Which occupied and virtual blocks of T1 and T2 matter: 8 electrons in 8 orbitals of CoH₂F₃²⁻

CoH₂F₃²⁻, trigonal bipyramidal at the metal. Its heavy atoms lie in the xz plane. Bond lengths in Å: Co–H2, Co–H3 1.55. We keep 8 electrons in 8 localized RHF/def2-SVP orbitals, and freeze the other 50. Filled in the mean field: 1 = d(Co), 2 = dyz(Co), 3 = dxy(Co), 4 = σ(Co–H2). Empty: 5 = dxz(Co), 6 = σ*(H2–Co–H3), 7 = outer dyz(Co), 8 = outer dxy(Co). Outer orbitals lie beyond the valence shells.

H = Σ h_pq E_pq + ½ Σ (pq|rs)(E_pq E_rs − δ_qr E_ps), where E_pq = a_p†a_q + b_p†b_q, and a and b annihilate up and down electrons. Our bounds are for this finite model, defined by these rounded integrals, with h_pq = h_qp, (pq|rs) = (qp|rs) = (rs|pq) and all others zero. Repulsion integrals under 6 were replaced by their mean field. All energies are in millihartree.
h11 = −5734, h22 = −5711, h33 = −5711, h44 = −2956, h55 = −5352, h66 = −3562, h77 = −2551, h88 = −2550, h16 = 1, h17 = −107, h27 = 1086, h38 = 1094, h46 = 755, h58 = −3
(11|11) = 1014, (11|22) = 928, (11|33) = 928, (11|44) = 384, (11|55) = 908, (11|66) = 604, (11|77) = 596, (11|88) = 597, (22|22) = 1001, (22|33) = 923, (22|44) = 402, (22|55) = 870, (22|66) = 621, (22|77) = 629, (22|88) = 595, (33|33) = 1001, (33|44) = 402, (33|55) = 870, (33|66) = 621, (33|77) = 595, (33|88) = 630, (44|44) = 555, (44|55) = 372, (44|66) = 396, (44|77) = 383, (44|88) = 382, (55|55) = 890, (55|66) = 572, (55|77) = 568, (55|88) = 569, (66|66) = 508, (66|77) = 452, (66|88) = 452, (77|77) = 507, (77|88) = 467, (88|88) = 507
(12|12) = 39, (13|13) = 39, (15|15) = 20, (16|16) = 23, (17|17) = 12, (18|18) = 11, (23|23) = 39, (24|24) = 6, (25|25) = 36, (26|26) = 14, (27|27) = 120, (28|28) = 11, (34|34) = 7, (35|35) = 36, (36|36) = 14, (37|37) = 11, (38|38) = 121, (46|46) = 92, (47|47) = 26, (48|48) = 25, (56|56) = 20, (57|57) = 10, (58|58) = 10, (67|67) = 6, (68|68) = 6, (78|78) = 20
(11|17) = 24, (11|27) = −211, (11|38) = −212, (11|46) = −140, (22|16) = 13, (22|17) = 21, (22|27) = −232, (22|38) = −210, (22|46) = −144, (33|16) = −14, (33|17) = 21, (33|27) = −208, (33|38) = −234, (33|46) = −144, (44|27) = −16, (44|38) = −16, (44|46) = 79, (55|17) = 20, (55|27) = −190, (55|38) = −191, (55|46) = −129, (66|17) = 11, (66|27) = −108, (66|38) = −108, (66|46) = −51, (77|17) = 7, (77|27) = −77, (77|38) = −79, (77|46) = −61, (88|17) = 8, (88|27) = −79, (88|38) = −77, (88|46) = −61
(12|17) = −12, (12|26) = −8, (12|35) = 17, (13|18) = −12, (13|25) = −17, (13|36) = 8, (14|16) = −9, (16|27) = −6, (16|38) = 6, (17|27) = −11, (17|38) = −10, (23|28) = −12, (23|37) = −12, (23|56) = 13, (23|78) = 17, (24|26) = −8, (24|47) = 8, (25|36) = −7, (25|57) = −11, (26|35) = −7, (27|38) = 98, (27|46) = 48, (28|37) = 11, (28|56) = −6, (34|36) = −8, (34|48) = 8, (35|58) = −11, (37|56) = −6, (38|46) = 49, (45|56) = −8

We want the energy E of the lowest singlet to within 2, using only some blocks of the three-index conditions. A block takes each factor from one class of the mean field's orbitals: occupied (o), {1,2,3,4}; virtual (v), {5,6,7,8}. The variational 2-RDM (two-electron reduced density matrix) lower bound, or bootstrap, is a semidefinite program. Its unknowns are the one- and two-body moments (expectation values), and it minimizes ⟨H⟩ under conditions that the true state meets. The moments that it finds, the minimizer, need not be those of any state. They can be taken real, and averaged over spin rotations and the changes of orbitals' signs that leave H unchanged. We start with the sum rules ⟨N⟩ = 8, ⟨E_pq N⟩ = 8⟨E_pq⟩ and ⟨S²⟩ = 0, and with ⟨O†O⟩ ≥ 0 for every O that removes two electrons (the P condition), adds two (Q) or moves one (G). At each step we try further conditions, shortlist them, and from that list keep the cheapest that meets the target, or else the cheapest that gains at least nine tenths as much as the best. A new block can be a matrix of its own, or share one with other blocks, which adds the entries between them. If it joins the last matrix that we kept, we count only the rise in cost.

For orbital 1, say, α1 = a1†a1, β1 = b1†b1, α1′ = 1 − α1, n1 = E11, m1 = 2 − n1, S1 is its spin, and d1 projects on double occupation. A configuration lists the number of electrons in each orbital. The upper bound comes from a truncated configuration-interaction (CI) trial state, here CISD (up to two electrons moved from 22220000), at −21086.57. Its main configurations, with their weights rounded down, are 22220000 96.2%, 20222000 0.91%, 22022000 0.90%, 22200200 0.45%, 02222000 0.42%, 21120011 0.24%. We build several such states with the help of full CI, which is affordable here, and pick one with a small error. Full CI also guides the search, by showing how much is left to gain. Numbers are computed in floating point unless they are called proved. Proved bounds are rounded outwards. Unproved energies and gains can be off by 1 in their last digit, as we round them so that they add up. Working uses the printed numbers, an expectation value given without working uses the unrounded moments, and a 0 may be a small number rounded.

Step 1. P, Q and G give −21095.22, which leaves a gap of 8.65. We show a few of the moments, rounded, in units of 10⁻⁴. We mostly pick ones that differ a lot from the trial state's, or that a test below depends on.
moment | meaning | trial state | minimizer
d7 | outer dyz(Co) doubly occupied | 12 | 26
m4n5 | holes in σ(Co–H2) times electrons in dxz(Co) | 0 | 385
m4n6 | holes in σ(Co–H2) times electrons in σ*(H2–Co–H3) | 231 | 412
m4n7 | holes in σ(Co–H2) times electrons in outer dyz(Co) | 17 | 99
n5n6 | electrons in dxz(Co) times electrons in σ*(H2–Co–H3) | 1 | 403
S2·S7 | spin correlation of dyz(Co) and outer dyz(Co) | −30 | −38
E72E83 | electrons from dyz(Co) to outer dyz(Co) and from dxy(Co) to outer dxy(Co) | −962 | −1154
Against the trial state, the minimizer changes the terms of H that move no electrons by +12.2. Among the others, it saves most on moving two electrons from dyz(Co) and dxy(Co) to outer dyz(Co) and outer dxy(Co) (−3.8), then a pair from σ(Co–H2) to σ*(H2–Co–H3) (−3.8), then a pair from dyz(Co) to outer dyz(Co) (−1.8).
With K = n5 + n6 + n7 + n8 electrons excited, ⟨K(K − 1)⟩/⟨K⟩ would be 1 for double excitations alone. It is 0.97 in the trial state and 2.17 in the minimizer, whose excitations come in larger bunches.

To find the numbered tests, we scan thousands of simple three-index inequalities at the minimizer, and pick a few that it breaks, favouring short ones with a large estimated gain.

Erdahl's T2 condition is ⟨O†O + OO†⟩ ≥ 0 for any sum O of products of a creator followed by two annihilators. The three-body terms cancel.
(1) This tests a diagonal element of T2 on dyz(Co) and outer dyz(Co), with u = b7†a2a7, writing (u,v) for ⟨u†v + vu†⟩.
(u,u) = ⟨α2α7β7′ + α2′α7′β7⟩ = ⟨α7 − α2′α7 + α2′β7 − α7β7⟩ = 43 − 43 + 17 − 26 = −9, which is impossible. The trial state gives 0.5.

T1 is like T2, but for products of three annihilators.
(2) This tests the spins and occupations of σ(Co–H2), σ*(H2–Co–H3) and outer dyz(Co) with the T1 operators u = a4a6b7 and v = b4a6a7.
(u,u) = ⟨α4α6β7 + α4′α6′β7′⟩ = ⟨α4′ − α4′α6 − α4′β7 + α6β7⟩ = 121 − 114 − 27 + 12 = −8, which is already impossible
(v,v) = ⟨β4α6α7 + β4′α6′α7′⟩ = ⟨β4′ − β4′α6 − β4′α7 + α6α7⟩ = 121 − 92 − 27 + 10 = 12
(u,v) = ⟨−a4†b7†b4a7⟩ = 4
For O = 4u − v, (O,O) = 16(−8) + 12 − 8(4) = −148, which is impossible. The trial state gives 34.

A condition's cost is its number of Lagrange multipliers: one for an equation or inequality, and r(r + 1)/2 for each spin block with r rows, which makes 6304 for P, Q and G. Its least eigenvalue is that of its matrix at the current minimizer, in the moments' units, with a row for each distinct product of operators. Its gain is the rise in the bound when we add it and solve again.
condition | cost | least eigenvalue | gain
T1 on ooo | 220 | 9600 | 0.00
T1 on oov | 2380 | −16 | 0.07
T1 on ovv | 2380 | −10 | 0.10
T1 on vvv | 220 | 9599 | 0.00
T2 on o†oo | 2380 | −16 | 0.03
T2 on o†ov | 10336 | −11 | 0.03
T2 on o†vv | 2380 | 9600 | 0.00
T2 on v†oo | 2380 | 9617 | 0.00
T2 on v†ov | 10336 | −13 | 1.01
T2 on v†vv | 2380 | −6.4 | 0.01
We keep T2 on v†ov, and the gap falls to 7.64.

Step 2.
moment | meaning | trial state | minimizer
m1n7 | holes in d(Co) times electrons in outer dyz(Co) | 1 | 69
m1n8 | holes in d(Co) times electrons in outer dxy(Co) | 1 | 68
m4n5 | holes in σ(Co–H2) times electrons in dxz(Co) | 0 | 410
n5n6 | electrons in dxz(Co) times electrons in σ*(H2–Co–H3) | 1 | 414
E64² | a pair from σ(Co–H2) to σ*(H2–Co–H3) | −1325 | −1740
⟨K(K − 1)⟩/⟨K⟩ is 2.38, against 0.97 in the trial state.

(3) This tests the amplitude for moving two electrons from dxy(Co) and outer dyz(Co) to dyz(Co) and outer dxy(Co) with the T1 operators u = a1a3a7, v = a1a2a8 and w = a3a6a7.
(u,u) = ⟨α1α3α7 + α1′α3′α7′⟩ = ⟨α7 + α1′α3′ − α1′α7 − α3′α7⟩ = 44 + 13 − 18 − 11 = 28
(v,v) = ⟨α1α2α8 + α1′α2′α8′⟩ = ⟨α8 + α1′α2′ − α1′α8 − α2′α8⟩ = 44 + 12 − 18 − 11 = 27
(w,w) = ⟨α3α6α7 + α3′α6′α7′⟩ = ⟨α3′ − α3′α6 − α3′α7 + α6α7⟩ = 167 − 44 − 11 + 12 = 124
(u,v) = ⟨a2†a8†a7a3⟩ = −32
(u,w) = ⟨a6†a1α3′ − a6†a1α7⟩ = −33 − 4 = −37
(v,w) = 0
For O = 5u + 4v + w, (O,O) = 25(28) + 16(27) + 124 + 40(−32) + 10(−37) + 8(0) = −394, which is impossible. The trial state gives 194.

(4) This tests the amplitude for moving a pair from dxy(Co) to dxz(Co) with the T2 operators u = b2†a4a6, v = b3†a4a5 and w = b5†a3a4.
(u,u) = ⟨β2′α4α6 + β2α4′α6′⟩ = ⟨α4′ − β2′α4′ + β2′α6 − α4′α6⟩ = 116 − 47 + 43 − 112 = 0
(v,v) = ⟨β3′α4α5 + β3α4′α5′⟩ = ⟨α4′ − β3′α4′ + β3′α5 − α4′α5⟩ = 116 − 49 + 156 − 105 = 118
(w,w) = ⟨α3α4β5′ + α3′α4′β5⟩ = ⟨1 − α3′ − α4′ − β5 + α3′α4′ + α3′β5 + α4′β5⟩ = 10000 − 167 − 116 − 328 + 47 + 156 + 100 = 9692
(u,v) = ⟨−a6†b3†b2a5⟩ = 3
(u,w) = ⟨a6†b5†b2a3⟩ = 226
(v,w) = ⟨a5†b5†b3a3⟩ = −1060
For O = 8u − 7v − w, (O,O) = 64(0) + 49(118) + 9692 − 112(3) − 16(226) + 14(−1060) = −3318, which is impossible. The trial state gives 4261.

From here on we list a block on its own only if its least eigenvalue is negative, and among the six lowest for single blocks. We try only a few shared matrices: up to five that add a block to the last matrix that we kept and, from step 3, up to two that pair new blocks of the other type, T1 or T2. Where there are more to choose from, we compare their least eigenvalues, and favour low ones. We solve with 14 conditions, and list 9.
condition | cost | least eigenvalue | gain
T1 on oov | 2380 | −7.1 | 0.07
T1 on ovv | 2380 | −12 | 0.08
T2 on o†oo | 2380 | −13 | 0.02
T2 on o†ov | 10336 | −11 | 0.05
T2 on v†ov and o†oo in one matrix | 12108 | −21 | 0.33
T2 on v†ov and o†ov in one matrix | 30816 | −26 | 0.55
T2 on v†ov and o†vv in one matrix | 12108 | −38 | 0.78
T2 on v†ov and v†oo in one matrix | 12108 | −6.9 | 0.07
T2 on v†ov and v†vv in one matrix | 12108 | −9.1 | 0.08
We keep T2 on v†ov and o†vv in one matrix, and the gap falls to 6.86.

Step 3.
moment | meaning | trial state | minimizer
n5 | electrons in dxz(Co) | 450 | 726
m1m4 | holes in d(Co) times holes in σ(Co–H2) | 0 | 216
m4n5 | holes in σ(Co–H2) times electrons in dxz(Co) | 0 | 326
m4n6 | holes in σ(Co–H2) times electrons in σ*(H2–Co–H3) | 231 | 383
E64² | a pair from σ(Co–H2) to σ*(H2–Co–H3) | −1325 | −1638
⟨K(K − 1)⟩/⟨K⟩ is 1.99, against 0.97 in the trial state.

(5) This tests the amplitude for moving a pair from d(Co) to dxz(Co) with the T1 operators u = a4b4a6, v = a1b1a6 and w = a5b5a6.
(u,u) = ⟨α4β4α6 + α4′β4′α6′⟩ = ⟨α6 + α4′β4′ − α4′α6 − β4′α6⟩ = 112 + 77 − 107 − 84 = −2, which is already impossible
(v,v) = ⟨α1β1α6 + α1′β1′α6′⟩ = ⟨α6 + α1′β1′ − α1′α6 − β1′α6⟩ = 112 + 75 − 55 − 57 = 75
(w,w) = ⟨α5β5α6 + α5′β5′α6′⟩ = ⟨1 − α5 − β5 − α6 + α5β5 + α5α6 + β5α6⟩ = 10000 − 363 − 363 − 112 + 356 + 77 + 79 = 9674
(u,v) = ⟨a4†b4†b1a1⟩ = 28
(u,w) = ⟨a5†b5†b4a4⟩ = 81
(v,w) = ⟨a5†b5†b1a1⟩ = −725
For O = 16u − 11v − w, (O,O) = 256(−2) + 121(75) + 9674 − 352(28) − 32(81) + 22(−725) = −10161, which is impossible. The trial state gives 7139.

(6) This tests the amplitude for moving a pair from σ(Co–H2) to σ*(H2–Co–H3) with the T2 operators u = b1†a4a6, v = b4†a1a6 and w = b6†a1a4.
(u,u) = ⟨β1′α4α6 + β1α4′α6′⟩ = ⟨α4′ − β1′α4′ + β1′α6 − α4′α6⟩ = 122 − 65 + 57 − 107 = 7
(v,v) = ⟨α1β4′α6 + α1′β4α6′⟩ = ⟨α1′ − α1′β4′ − α1′α6 + β4′α6⟩ = 100 − 65 − 55 + 84 = 64
(w,w) = ⟨α1α4β6′ + α1′α4′β6⟩ = ⟨1 − α1′ − α4′ − β6 + α1′α4′ + α1′β6 + α4′β6⟩ = 10000 − 100 − 122 − 112 + 43 + 57 + 84 = 9850
(u,v) = ⟨−a4†b4†b1a1⟩ = −28
(u,w) = ⟨a6†b6†b1a1⟩ = −401
(v,w) = ⟨−a6†b6†b4a4⟩ = 819
For O = 11u − 6v + w, (O,O) = 121(7) + 36(64) + 9850 − 132(−28) + 22(−401) − 12(819) = −1953, which is impossible. The trial state gives 3584.

We solve with 14 conditions, and list 10.
condition | cost | least eigenvalue | gain
T1 on oov | 2380 | −21 | 0.11
T1 on ovv | 2380 | −5.8 | 0.07
T2 on o†oo | 2380 | −6.4 | 0.00
T2 on o†ov | 10336 | −6.3 | 0.01
T2 on v†ov, o†vv and o†oo in one matrix | 16780 | −42 | 1.41
T2 on v†ov, o†vv and o†ov in one matrix | 40544 | −27 | 1.11
T2 on v†ov, o†vv and v†oo in one matrix | 16780 | −12 | 0.58
T2 on v†ov, o†vv and v†vv in one matrix | 16780 | −18 | 0.32
T1 on oov and vvv in one matrix | 3976 | −31 | 0.49
T1 on ooo and oov in one matrix | 3976 | −26 | 0.14
We keep T2 on v†ov, o†vv and o†oo in one matrix, and the gap falls to 5.45.

Step 4. The unit is now 10⁻⁵.
moment | meaning | trial state | minimizer
n5 | electrons in dxz(Co) | 4498 | 7096
m2n5 | holes in dyz(Co) times electrons in dxz(Co) | 3676 | 5663
m2n7 | holes in dyz(Co) times electrons in outer dyz(Co) | 853 | 1170
m4n5 | holes in σ(Co–H2) times electrons in dxz(Co) | 1 | 1953
E72E83 | electrons from dyz(Co) to outer dyz(Co) and from dxy(Co) to outer dxy(Co) | −9616 | −10778
Against the trial state, the minimizer changes the terms of H that move no electrons by +11.0. Among the others, it saves most on moving two electrons from dyz(Co) and dxy(Co) to outer dyz(Co) and outer dxy(Co) (−2.2), then an electron from σ(Co–H2) to σ*(H2–Co–H3) (−2.2), then a pair from σ(Co–H2) to σ*(H2–Co–H3) (−2.1).
⟨K(K − 1)⟩/⟨K⟩ is 1.63, against 0.97 in the trial state.

(7) This tests the amplitude for moving two electrons from d(Co) and dxy(Co) to dyz(Co) and dxz(Co) with the T1 operators u = a2a5a7 and v = a1a3a7.
(u,u) = ⟨α2α5α7 + α2′α5′α7′⟩ = ⟨α2′ − α2′α5 − α2′α7 + α5α7⟩ = 1676 − 1420 − 411 + 127 = −28, which is already impossible
(v,v) = ⟨α1α3α7 + α1′α3′α7′⟩ = ⟨α7 + α1′α3′ − α1′α7 − α3′α7⟩ = 413 + 91 − 73 − 93 = 338
(u,v) = ⟨a2†a5†a3a1⟩ = −101
For O = 4u + v, (O,O) = 16(−28) + 338 + 8(−101) = −918, which is impossible. The trial state gives 454.

We solve with 12 conditions, and list 7.
condition | cost | least eigenvalue | gain
T1 on oov | 2380 | −15 | 0.00
T1 on ovv | 2380 | −42 | 0.04
T2 on v†ov, o†vv, o†oo and o†ov in one matrix | 50272 | −190 | 1.67
T2 on v†ov, o†vv, o†oo and v†oo in one matrix | 21452 | −95 | 0.51
T2 on v†ov, o†vv, o†oo and v†vv in one matrix | 21452 | −97 | 0.39
T1 on oov and ovv in one matrix | 9432 | −139 | 0.44
T1 on ovv and vvv in one matrix | 3976 | −43 | 0.04
We keep T2 on v†ov, o†vv, o†oo and o†ov in one matrix, and the gap falls to 3.78.

Step 5. The unit is now 10⁻⁴.
moment | meaning | trial state | minimizer
d5 | dxz(Co) doubly occupied | 224 | 322
n5 | electrons in dxz(Co) | 450 | 658
m3n5 | holes in dxy(Co) times electrons in dxz(Co) | 362 | 522
E31E52 | electrons from d(Co) to dxy(Co) and from dyz(Co) to dxz(Co) | 0 | 39
E72E83 | electrons from dyz(Co) to outer dyz(Co) and from dxy(Co) to outer dxy(Co) | −962 | −1046
⟨K(K − 1)⟩/⟨K⟩ is 1.23, against 0.97 in the trial state.

(8) This tests the amplitude for moving two electrons from d(Co) and dyz(Co) to dxy(Co) and dxz(Co) with the T1 operators u = a3a5a8, v = a1a2a8 and w = a1a3a7.
(u,u) = ⟨α3α5α8 + α3′α5′α8′⟩ = ⟨α3′ − α3′α5 − α3′α8 + α5α8⟩ = 161 − 132 − 38 + 5 = −4, which is already impossible
(v,v) = ⟨α1α2α8 + α1′α2′α8′⟩ = ⟨α8 + α1′α2′ − α1′α8 − α2′α8⟩ = 39 + 4 − 2 − 8 = 33
(w,w) = ⟨α1α3α7 + α1′α3′α7′⟩ = ⟨α7 + α1′α3′ − α1′α7 − α3′α7⟩ = 38 + 4 − 3 − 9 = 30
(u,v) = ⟨a3†a5†a2a1⟩ = 9
(u,w) = ⟨−a5†a8†a7a1⟩ = −2
(v,w) = ⟨a2†a8†a7a3⟩ = −30
For O = 4u − 2v − w, (O,O) = 16(−4) + 4(33) + 30 − 16(9) − 8(−2) + 4(−30) = −150, which is impossible. The trial state gives 51.

We solve with 10 conditions, and list 6.
condition | cost | least eigenvalue | gain
T1 on oov | 2380 | −1.2 | 0.00
T1 on ovv | 2380 | −4.2 | 0.06
T2 on v†ov, o†vv, o†oo, o†ov and v†oo in one matrix | 31180 | −12 | 0.46
T2 on v†ov, o†vv, o†oo, o†ov and v†vv in one matrix | 31180 | −4.1 | 0.36
T1 on oov and ovv in one matrix | 9432 | −8.9 | 0.14
T1 on ovv and vvv in one matrix | 3976 | −4.3 | 0.06
We keep T2 on v†ov, o†vv, o†oo, o†ov and v†oo in one matrix, and the gap falls to 3.32.

Step 6.
moment | meaning | trial state | minimizer
d5 | dxz(Co) doubly occupied | 224 | 314
m1 | holes in d(Co) | 91 | 157
n5 | electrons in dxz(Co) | 450 | 640
E64² | a pair from σ(Co–H2) to σ*(H2–Co–H3) | −1325 | −1478
E72E83 | electrons from dyz(Co) to outer dyz(Co) and from dxy(Co) to outer dxy(Co) | −962 | −1031
⟨K(K − 1)⟩/⟨K⟩ is 1.19, against 0.97 in the trial state.

We solve with 8 conditions, and list 4.
condition | cost | least eigenvalue | gain
T1 on ovv | 2380 | −0.76 | 0.00
T2 on v†ov, o†vv, o†oo, o†ov, v†oo and v†vv in one matrix | 35852 | −11 | 1.16
T1 on oov and ovv in one matrix | 9432 | −3.3 | 0.02
T1 on ooo and ovv in one matrix | 3976 | −0.76 | 0.00
We keep T2 on v†ov, o†vv, o†oo, o†ov, v†oo and v†vv in one matrix, and the gap falls to 2.16.

In one more step we solve with 6 conditions, but find none that narrows the gap, so we stop.

T2′ extends T2 by letting each of its two squares add its own single annihilators, on any of the same orbitals, to O.
These six additions cost 156528, and fall short of the target. For comparison, P, Q and G would leave 5.97 with all of T1 at a cost of 15792, or 2.16 with all of T2′ at a cost of 164856.

For the conditions that we kept, the Lagrange multipliers write H as a constant plus terms with nonnegative expectation values (a sum-of-squares certificate, too long to print). Rounding them and the trial state, checking in exact arithmetic and rounding the result outwards proves −21088.74 ≤ E ≤ −21086.57.
Evaluating the certificate in the trial state shows where the remaining gap is, rounded so as to add up: 0.01 in P, 0.12 in Q, 0.31 in G and 1.72 in T2 on v†ov, o†vv, o†oo, o†ov, v†oo and v†vv in one matrix. Full CI gives −21088.54, so 1.97 of the gap is the trial state's own error.